Three different atoms in a one-dimensional trap

Atoms A, B and C of masses 3, 3 and 1 move on a continuous line, each in a harmonic trap with ħ = ω = 1. Pairs repel by gδ(x − x′), with g(AB) = 10, g(AC) = 10 and g(BC) = 5. E is the lowest level of odd parity of the internal motion, without the centre of mass's ½.

Bounds are rounded outwards (lower ones down, upper ones up). Gaps come from the printed numbers.

In mass-scaled coordinates this is a plane oscillator, where a pair of reduced mass μ makes a δ line of strength γ = g√μ: 10√(3/2) = 12.247 for AB, 10√(3/4) = 8.6603 for AC and 5√(3/4) = 4.3301 for BC. Each ordering fills a wedge of angle φ, with cos²φ = (3/2) × (3/4)/3² = 1/8 (69.295°) for BAC, cos²φ = (3/2) × (3/4)/3² = 1/8 (69.295°) for ABC and cos²φ = (3/4) × (3/4)/1² = 9/16 (41.410°) for ACB. Free levels are 2, 2, 4, 4, 4, 4, 6, 6, …, and hard cores on all three pairs give 1 + 180°/69.295° in BAC, so 2 ≤ E ≤ 3.598.

In the free states with (1, 0) and (0, 1) quanta along and across AB, √π V = 12.247 × [[1, 0], [0, 0]] + 8.6603 × [[1/8, 0.3307], [0.3307, 7/8]] + 4.3301 × [[1/8, −0.3307], [−0.3307, 7/8]] ≈ [[13.871, 1.432], [1.432, 11.367]], with eigenvalues 10.717 and 14.521, so first order estimates 2 + 10.717/√π = 8.046, beyond even the hard-core value.

Weinstein weakens each line by letting it act on only n Hermite modes. With G their free resolvent, each negative eigenvalue of 1/γ + G(ε) is a level lifted above ε. Take ε = 3.27 and the mode x exp(−x²/2), which leaves 1.77 for the motion across. On one line G = Γ(−0.635)/2Γ(−0.135) = 0.2359. Between lines whose directions differ by θ, √π G = Σⱼ C(2j, j) 4⁻ʲ cos²ʲ⁻¹θ (cos²θ − 2j sin²θ)/(2j + 2 − ε):
AB and AC, θ = 69.295°: √(1/8) × [−1/1.27 − (13/16)/0.73 − (81/512)/2.73 − (205/8192)/4.73 − 0.00367/6.73 + …], so the whole series gives G = −0.3918
AB and BC, θ = 69.295°: √(1/8) × [−1/1.27 − (13/16)/0.73 − (81/512)/2.73 − (205/8192)/4.73 − 0.00367/6.73 + …], so G = −0.3918
AC and BC, θ = 180° − 41.410°: −√(9/16) × [−1/1.27 − (5/32)/0.73 − (513/2048)/2.73 − 0.204/4.73 − 0.143/6.73 + …], so G = 0.4993.
On AB, AC and BC, 1/γ + G = [[0.0816 + 0.2359, −0.3918, −0.3918], [−0.3918, 0.1155 + 0.2359, 0.4993], [−0.3918, 0.4993, 0.2309 + 0.2359]], with eigenvalues −0.102, −0.0049 and 1.24. Of two free levels under 3.27, none can stay, so E ≥ 3.27. At 3.32, [[0.365, −0.402, −0.402], [−0.402, 0.399, 0.494], [−0.402, 0.494, 0.514]] lifts one of two, too few.

Rayleigh–Ritz with polynomials in each wedge's polar coordinates gives upper bounds. Gaps are relative to the shift from 2, about 1.34.
n | trial functions | lower | upper | gap | time
1 | hard cores | 3.27 | 3.60 | 25% | 0.12 s
2 | 18 | 3.337 | 3.360 | 1.7% | 0.14 s
4 | 60 | 3.34134 | 3.34191 | 0.043% | 0.18 s
8 | 126 | 3.341808 | 3.341884 | 0.0057% | 0.24 s
16 | 270 | 3.341871 | 3.341884 | 0.00097% | 0.50 s
32 | 432 | 3.3418813 | 3.3418834 | 0.00016% | 1.3 s
So 3.3418813 ≤ E ≤ 3.3418834. Eight modes give 2.215 without AB (whose trial ⟨V⟩ is 0.096), 2.506 without AC (whose trial ⟨V⟩ is 0.003) and 2.547 without BC (whose trial ⟨V⟩ is 0.132).

The same methods enclose the other low levels of this symmetry.
level | free | bounds (lower at n = 8) | all cores hard
second | 2 | [3.458525, 3.458582] | 1 + 180°/69.295° ≈ 3.598 in ABC
third | 4 | [4.831526, 4.831535] | 1 + 180°/41.410° ≈ 5.347 in ACB
fourth | 4 | [5.29743, 5.29775] | 3 + 180°/69.295° ≈ 5.598 in BAC
fifth | 4 | [5.43064, 5.43090] | 3 + 180°/69.295° ≈ 5.598 in ABC
sixth | 4 | [5.867308, 5.867310] | 1 + 360°/69.295° ≈ 6.195 in BAC

Scaling all couplings:
g(AB), g(AC), g(BC) | lower at n = 16 | upper
1, 1, 0.5 | 2.4689700 | 2.4689710
5, 5, 2.5 | 3.1362577 | 3.1362662
20, 20, 10 | 3.463606 | 3.463621
100, 100, 50 | 3.569867 | 3.569883